Is there a gap in a chain that penalizes one entangled pair state?

Each site of an infinite chain has the states |0⟩, |1⟩, |2⟩, and H = Σhᵢ, where hᵢ acts on 2 consecutive sites as P₁ + P₂, with orthogonal projectors on
P₁: 2|00⟩ + 3|11⟩ − |22⟩
P₂: the span of |02⟩, |20⟩
Bound Δ, the infimum of the positive spectrum over all finite defects and domain walls between zero-energy states.

Lower bounds on the levels εₘ are rounded down.

Up to period 3, the repeating patterns on which no term acts are 01 and 12.

On 3 sites, h₁+h₂ splits the strings on which it acts into connected classes:
000 011 022 110 220: [[8,6,−2,6,−2], [6,9,−3,0,0], [−2,−3,15,0,0], [6,0,0,9,−3], [−2,0,0,−3,15]]/14, characteristic polynomial x(14x² − 24x + 9)(14x² − 32x + 17), eigenvalues 0, (12 − 3√2)/14, (16 − 3√2)/14, (12 + 3√2)/14, (16 + 3√2)/14
001 100 111 122 221: [[4,0,6,0,−2], [0,4,6,−2,0], [6,6,18,−3,−3], [0,−2,−3,1,0], [−2,0,−3,0,1]]/14, eigenvalues 0 (×3), 5/14, 23/14
002 112 200 211 222: [[18,6,0,0,−2], [6,9,0,0,−3], [0,0,18,6,−2], [0,0,6,9,−3], [−2,−3,−2,−3,2]]/14, eigenvalues 0, 3/7, 1/2, 3/2, 11/7
020 (and 1 more with this spectrum): 2
021 (and 3 more with this spectrum): 1

Lower bounds. Let εₘ be the least nonzero level of m consecutive terms with open ends. Terms more than 1 apart commute, so their products are ≥ 0, and ‖h‖ ≤ 1. Squaring the block and adding its translates, as Knabe did, then gives Δ ≥ (mεₘ − 1)/(m − 1), which no length below makes positive. A semidefinite program also looks for a γ for which H² − γH splits into positive m-term pieces and positive distant products, so Δ ≥ γ.
m | largest matrix | εₘ ≥ | in the class of | unknowns in the program | γ | seconds
2 | 5 | 5/14 | 001 | 3 | fails (≈ −0.29) | 0.02
3 | 15 | 0.1588 | 0012 | 29 | fails (≈ −0.094) | 0.04
4 | 29 | 0.0488 | 00212 | 210 | fails (≈ −0.080) | 0.2
5 | 87 | 0.0432 | 001212 | – | not run | 0.1
6 | 181 | 0.0241 | 0021212 | – | not run | 0.3

Upper bounds. H maps a finite defect in such patterns only to other shapes and positions of it, and any positive level among these is at least Δ (z is the Bloch phase per step, tried at ±1). A search of hundreds of defects for low levels gave these examples:
- …1010 2121… cannot move. On it H = 1.
- …0101 1 1010…, …1010 0 0101…, …1010 22 1010… and …0101 22 0101… form a closed class, which travels in steps of 2. On it 14H = [[18,6+6z⁻¹,−3,−3], [6+6z,8,−2,−2z], [−3,−2,15,0], [−3,−2z⁻¹,0,15]]. Its rank is 3 at z = 1, with null vector (2, −3, 0, 0), but 4 at z = −1. So a band rises continuously from zero, as about 0.37 times the squared change in wave number.

Hence Δ = 0, and no block of any length could give a positive bound.